The head of the 3 ← 0 band of ²⁹Si¹⁹F⁺

For the ¹Σ⁺ state of ²⁹Si¹⁹F⁺, let ρ = r/(1.538 Å) > 0 be the scaled bond length and z = 1 − 1/ρ. At rotational quantum number J, in cm⁻¹,

H_J = 0.6211(−d²/dρ² + J(J + 1)/ρ²) + V, V = 435200z² − 405000z³ − 230000z⁴ − 437000z⁵ + 8000000z⁶.

The constant B = 0.6211 belongs to the reduced mass 11.475 u. V was fitted to CCSD(T)/def2-TZVPP energies from 1.35 to 1.85 Å (rms error 3 cm⁻¹ about its unrounded minimum) and made to keep a single well outside that range; the rounded numbers define H_J.

Its eigenvalues are E(v, J), v = 0, 1, …. The R branch has lines R(J) = E(3, J + 1) − E(0, J). Find a J at which they stop rising and turn back, and prove it. All claims are about this model, not about experiment.

Bounds, including derived ones, are rounded outwards (lower ones down, upper ones up). Widths come from the rounded bounds, not all of which are printed.

An uncertified grid solution has rotational constants B₀ = 0.61895 and B₃ = 0.60601. With m = J + 1 the lines are then near 3059.59 + 1.22496m − 0.01294m², highest at J ≈ 46.3. The centrifugal term −4Dm³, with D = 0.6211²/435200 = 8.86×10⁻⁷, moves this to 45.4, and the grid's own lines peak at J = 45. A proof needs opposite signs for

R(45) − R(44) = E(3, 46) − E(3, 45) − E(0, 45) + E(0, 44),
R(46) − R(45) = E(3, 47) − E(3, 46) − E(0, 46) + E(0, 45).

Upper bounds alone decide neither. Sharp lower bounds up to v = 3 need a rough one on v = 4. Sturm's theorem gives V ≥ 346000(z − 0.0014)² − 4 on z < 1. This Kratzer potential has the exact levels 346000·0.9986²·(1 − g/n²) − 4, with g = 346000/0.6211 = 557076.155 and n = v + ½ + √(g + (J + ½)²). Hence E(4, 44) ≥ 5319 (n = 752.200746), E(4, 45) ≥ 5373 (n = 752.260928), E(4, 46) ≥ 5429 (n = 752.322442) and E(4, 47) ≥ 5486 (n = 752.385289).

At J = 46, the 4 functions ρ^(827.3 + k) exp(−818ρ), k = 0, 1, 2, 3, have Ritz values θ = 1852.7410, 2873.4278, 3884.3540, 4885.7608, rounded up. The residuals (H − θᵢ)φᵢ of the Ritz vectors have the Gram matrix

G ≈ [30.1092, −158.756, 10.1341, 0.149974; −158.756, 854.888, −241.636, 140.545; 10.1341, −241.636, 2209.47, −660.229; 0.149974, 140.545, −660.229, 4283.00].

The distances to 5429 are d = 3576.26, 2555.57, 1544.65, 543.239. Lehmann's lower bounds are the eigenvalues of the matrix form of Temple's formula,

θᵢδᵢⱼ − Gᵢⱼ/√(dᵢdⱼ) ≈ [1852.7326, 0.0525, −0.0043, −0.0001; 0.0525, 2873.0932, 0.1216, −0.1193; −0.0043, 0.1216, 3882.9236, 0.7207; −0.0001, −0.1193, 0.7207, 4877.8765],

namely E(0, 46) ≥ 1852.7325, E(1, 46) ≥ 2873.0931, E(2, 46) ≥ 3882.9230 and E(3, 46) ≥ 4877.8770.

The table's first two rows take their upper bounds from ρ^827.3 to ρ^830.3, times exp(−818ρ), and each later row adds one power at either end. Widths of enclosures are relative to 2B = 1.2422, the spacing of lines near the band's origin. Bounds that are not printed are kept to 6 decimals. Lehmann's times leave out optimizing the Kratzer potential and the exponents.

lower bounds | width of E(0, 46) | width of E(3, 46) | R(45) − R(44) | R(46) − R(45) | time
Kratzer | 5120% | 29100% | [−425, 425] | [−425, 425] | 300 ms
Lehmann, 4 functions | 0.68% | 635% | [−8, 8] | [−8, 8] | 20 ms
Lehmann, 6 functions | 0.0014% | 616% | [−8, 8] | [−8, 8] | 30 ms
Lehmann, 8 functions | 8.1×10⁻⁵% | 0.90% | [0.014, 0.038] | [−0.012, 0.011] | 30 ms
Lehmann, 10 functions | 8.1×10⁻⁵% | 0.018% | [0.02593, 0.02635] | [−0.00092, −0.00043] | 40 ms
Lehmann, 12 functions | 8.1×10⁻⁵% | 0.00056% | [0.026143, 0.026159] | [−0.000669, −0.000652] | 50 ms
Lehmann, 14 functions | 8.1×10⁻⁵% | 8.1×10⁻⁵% | [0.026150, 0.026154] | [−0.000663, −0.000659] | 60 ms

Both signs are first decided with 10 functions. The last row gives

J | E(0, J) | E(3, J + 1) | R(J)
44 | [1740.753559, 1740.753560] | [4828.949510, 4828.949511] | [3088.195950, 3088.195952]
45 | [1796.135662, 1796.135663] | [4884.357765, 4884.357766] | [3088.222102, 3088.222104]
46 | [1852.733637, 1852.733638] | [4940.955079, 4940.955080] | [3088.221441, 3088.221443]

So the R branch of ²⁹Si¹⁹F⁺ turns back at J = 45, about 28.6 cm⁻¹ above the band's origin. The rigid estimate 46.3 is 1 line too late, and the corrected one, 45.4, names the right line.

Gaps and ratios use the printed bounds unless stated. Intermediate decimals and uncertified values are each rounded from full precision, but the formula for the lines and both estimates of J use the printed constants.